Proving the ground-state spin of pentalene as a site energy varies

The molecule is C₈H₆, with the SMILES C1=CC2=CC=CC2=C1. Its eight carbons, numbered in that order, have one π orbital each, and the nine bonds are 1–2–…–8, 1–8 and 3–7. The Hamiltonian is H = −t Σ hᵢⱼ + U Σ nᵢ↑nᵢ↓, where hᵢⱼ = Σσ (c†ᵢσ cⱼσ + h.c.) hops along a bond. Here t = 1 and U = 4, so energies are in units of t.

Let H(λ) be this Hamiltonian with the energy of atoms 1 and 5 raised by λ. E(S) is the finite model's lowest energy with eight electrons and total spin S. Which spin is lowest at each point of 2 ≤ λ ≤ 6?

Lower bounds are rounded down, intervals where the spin is proved are rounded inwards, and those that contain a crossing outwards. Percentages come from the printed intervals.

Values on a grid prove nothing in between, but each E is a minimum of functions linear in λ, and so is concave. It therefore lies above the chord through any two lower bounds, between their points, and below the straight line ⟨H(λ)⟩ of any one trial state, whose slope is that state's occupation of the shifted sites. The lower bounds below come from verified Cholesky factorizations (the numbers of multiplets are 1764 for S = 0 and 2352 for S = 1; 27 s in all), and the lines from the lowest state at each point, rounded upwards.

λ | E(0) ≥ | line above E(0) | E(1) ≥ | line above E(1) | other spins ≥
2 | −1.1229 | −4.3772 + 1.6272λ | −0.9538 | −4.025 + 1.5357λ | 0.4174
3 | 0.3753 | −3.6947 + 1.3568λ | 0.4155 | −3.1584 + 1.1914λ | 1.8863
3.2 | 0.6405 | −3.5008 + 1.2942λ | 0.6463 | −2.9295 + 1.1175λ | 2.1326
3.4 | 0.8929 | −3.2876 + 1.2296λ | 0.8625 | −2.6883 + 1.0444λ | 2.3633
4 | 1.5708 | −2.5465 + 1.0294λ | 1.4261 | −1.9268 + 0.8383λ | 2.9673
4.8 | 2.0202 | −0.1686 + 0.4561λ | 2.0017 | −0.9305 + 0.611λ | 3.5911
5 | 2.1078 | 0.005 + 0.4206λ | 2.1191 | −0.698 + 0.5635λ | 3.6698
6 | 2.4540 | 0.7633 + 0.2818λ | 2.5827 | 0.3207 + 0.3771λ | 3.9641

The lines above E(0) from λ = 5 and 6 meet at λ ≈ 5.46326, at a height of 2.3028. The nearest rival chord, under E(1), is at 2.3339 there and clears both ends too, so S = 0 on that whole interval. Between λ = 5 and 4.8, the chord under E(1) minus the line 0.005 + 0.4206λ above E(0) goes from 0.0111 to −0.02218, which gives S = 0 from 5 down to 4.934. Between λ = 3.4 and 3.2, the chord under E(0) minus the line −2.6883 + 1.0444λ above E(1) goes from 0.03024 to −0.01328, which gives S = 1 from 3.4 down to 3.262. The points were chosen one at a time, each near the middle of a long stretch that was still open. Using every interval's chords and the lines from its two ends, they decide this much:

point added | proved | share of the range left open
2 and 6 | S = 0 on (2, 2.22) and (5.79, 6) | 89%
4 | S = 0 on (2, 2.38) and (5.57, 6); S = 1 on (3.72, 4.36) | 64%
3 | S = 0 on (2, 3.11) and (5.57, 6); S = 1 on (3.6, 4.36) | 43%
5 | S = 0 on (2, 3.11) and (4.96, 6); S = 1 on (3.6, 4.55) | 23%
3.4 | S = 0 on (2, 3.16) and (4.96, 6); S = 1 on (3.28, 4.55) | 13%
4.8 | S = 0 on (2, 3.16) and (4.94, 6); S = 1 on (3.28, 4.9) | 4.0%
3.2 | S = 0 on (2, 3.226) and (4.934, 6); S = 1 on (3.242, 4.906) | 1.1%

The singlet and the triplet cross somewhere in 3.226 ≤ λ ≤ 3.242. At λ = 3.2 their lines' slopes are 1.2942 and 1.1175, so raising λ favours the triplet. The triplet and the singlet cross somewhere in 4.906 ≤ λ ≤ 4.934. At λ = 5 their lines' slopes are 0.5635 and 0.4206, so raising λ favours the singlet.